A particle in a wavy disc with the harmonics 3 and 6

A hard wall follows (0.8ρ cos t, ρ sin t), with ρ = 1 + 0.1 cos 3t + 0.05 cos 6t. Bound the lowest eigenvalue λ of the continuum −∇² inside.

Bounds, including those on the sums u and v, are rounded outwards (lower ones down, upper ones up). Percentages come from the printed bounds.

The area is 0.805π, so Faber–Krahn gives λ ≥ 7.184. In polar coordinates, these two sums solve −∇²ψ = k²ψ exactly, for k = 2.71 and 2.83:

u = J₀(2.71r) + 0.07 J₁(2.71r) cos θ − 0.3 J₂(2.71r) cos 2θ + 0.54 J₃(2.71r) cos 3θ + 0.56 J₄(2.71r) cos 4θ + 0.06 J₅(2.71r) cos 5θ + 13 J₆(2.71r) cos 6θ
v = J₀(2.83r) + 0.07 J₁(2.83r) cos θ − 0.28 J₂(2.83r) cos 2θ + 0.42 J₃(2.83r) cos 3θ + 0.43 J₄(2.83r) cos 4θ + 0.33 J₅(2.83r) cos 5θ + 8.4 J₆(2.83r) cos 6θ

Along the part of the wall that symmetry doesn't repeat, with each term rounded to three decimals and left out if that gives zero:

t | r, θ | u on the wall | v on the wall
0° | 0.920, 0.0° | −0.045 + 0.035 − 0.134 + 0.116 + 0.041 + 0.001 + 0.054 = 0.068 | −0.098 + 0.033 − 0.129 + 0.099 + 0.036 + 0.008 + 0.044 = −0.007
15° | 0.873, 18.5° | 0.021 + 0.035 − 0.102 + 0.059 + 0.009 − 0.015 = 0.007 | −0.033 + 0.033 − 0.099 + 0.050 + 0.008 − 0.012 = −0.053
30° | 0.812, 35.8° | 0.111 + 0.032 − 0.037 − 0.026 − 0.021 − 0.001 − 0.022 = 0.036 | 0.057 + 0.031 − 0.036 − 0.023 − 0.019 − 0.004 − 0.018 = −0.012
45° | 0.842, 51.3° | 0.066 + 0.024 + 0.027 − 0.086 − 0.027 + 0.020 = 0.024 | 0.012 + 0.023 + 0.026 − 0.074 − 0.024 − 0.001 + 0.017 = −0.021
60° | 0.906, 65.2° | −0.026 + 0.015 + 0.086 − 0.108 − 0.006 + 0.001 + 0.043 = 0.005 | −0.080 + 0.014 + 0.083 − 0.092 − 0.006 + 0.006 + 0.035 = −0.040
75° | 0.918, 77.9° | −0.042 + 0.007 + 0.122 − 0.069 + 0.027 + 0.001 − 0.016 = 0.030 | −0.096 + 0.007 + 0.117 − 0.058 + 0.024 + 0.007 − 0.013 = −0.012
90° | 0.950, 90.0° | −0.085 + 0.137 + 0.046 − 0.065 = 0.033 | −0.137 + 0.131 + 0.040 − 0.053 = −0.019
105° | 1.058, 102.1° | −0.212 − 0.006 + 0.132 + 0.091 + 0.043 − 0.002 − 0.035 = 0.011 | −0.258 − 0.005 + 0.124 + 0.077 + 0.037 − 0.012 − 0.028 = −0.065
120° | 1.097, 114.8° | −0.251 − 0.010 + 0.094 + 0.158 − 0.011 − 0.002 + 0.121 = 0.099 | −0.293 − 0.009 + 0.088 + 0.132 − 0.010 − 0.014 + 0.098 = −0.008
135° | 0.970, 128.7° | −0.110 − 0.020 + 0.030 + 0.117 − 0.044 + 0.045 = 0.018 | −0.162 − 0.019 + 0.029 + 0.099 − 0.039 + 0.002 + 0.036 = −0.054
150° | 0.812, 144.2° | 0.111 − 0.032 − 0.037 + 0.026 − 0.021 + 0.001 − 0.022 = 0.026 | 0.057 − 0.031 − 0.036 + 0.023 − 0.019 + 0.004 − 0.018 = −0.020
165° | 0.757, 161.5° | 0.194 − 0.038 − 0.087 − 0.042 + 0.006 − 0.007 = 0.026 | 0.142 − 0.037 − 0.086 − 0.036 + 0.005 − 0.005 = −0.017
180° | 0.760, 180.0° | 0.190 − 0.040 − 0.110 − 0.075 + 0.021 + 0.018 = 0.004 | 0.138 − 0.039 − 0.108 − 0.065 + 0.019 − 0.003 + 0.015 = −0.043

A fine grid with a bound on the second derivative proves u ≥ 0.0026 and v ≤ −0.0036 on the whole wall. As v(0) = 1, a nodal domain of v lies inside, so λ ≤ 2.83² = 8.0089. If u were negative somewhere inside, that nodal domain would have the level 2.71², and so by Faber–Krahn an area of at least 0.7874π. For r ≤ 0.15, |Jₘ(x)| ≤ (x/2)ᵐ/m! gives u ≥ J₀(0.4065) − 0.022 > 0. The remaining area 0.7825π is too small. So u is positive, and by Barta λ ≥ 2.71² = 7.3441. Linear programs for the coefficients, which must leave a margin for the gaps in the grid, give:

highest order | lower | upper | gap/upper | time
0 | 4.7 | 10.2 | 54% | 0.2 s
1 | 5.16 | 9.36 | 45% | 0.4 s
2 | 5.77 | 8.66 | 33% | 0.3 s
4 | 7.04 | 8.17 | 14% | 0.3 s
7 | 7.39 | 7.94 | 6.9% | 0.5 s
11 | 7.60 | 7.72 | 1.6% | 0.7 s
17 | 7.630 | 7.692 | 0.81% | 1.0 s

The best lower bound, 7.630, beats Faber–Krahn by 6.2%.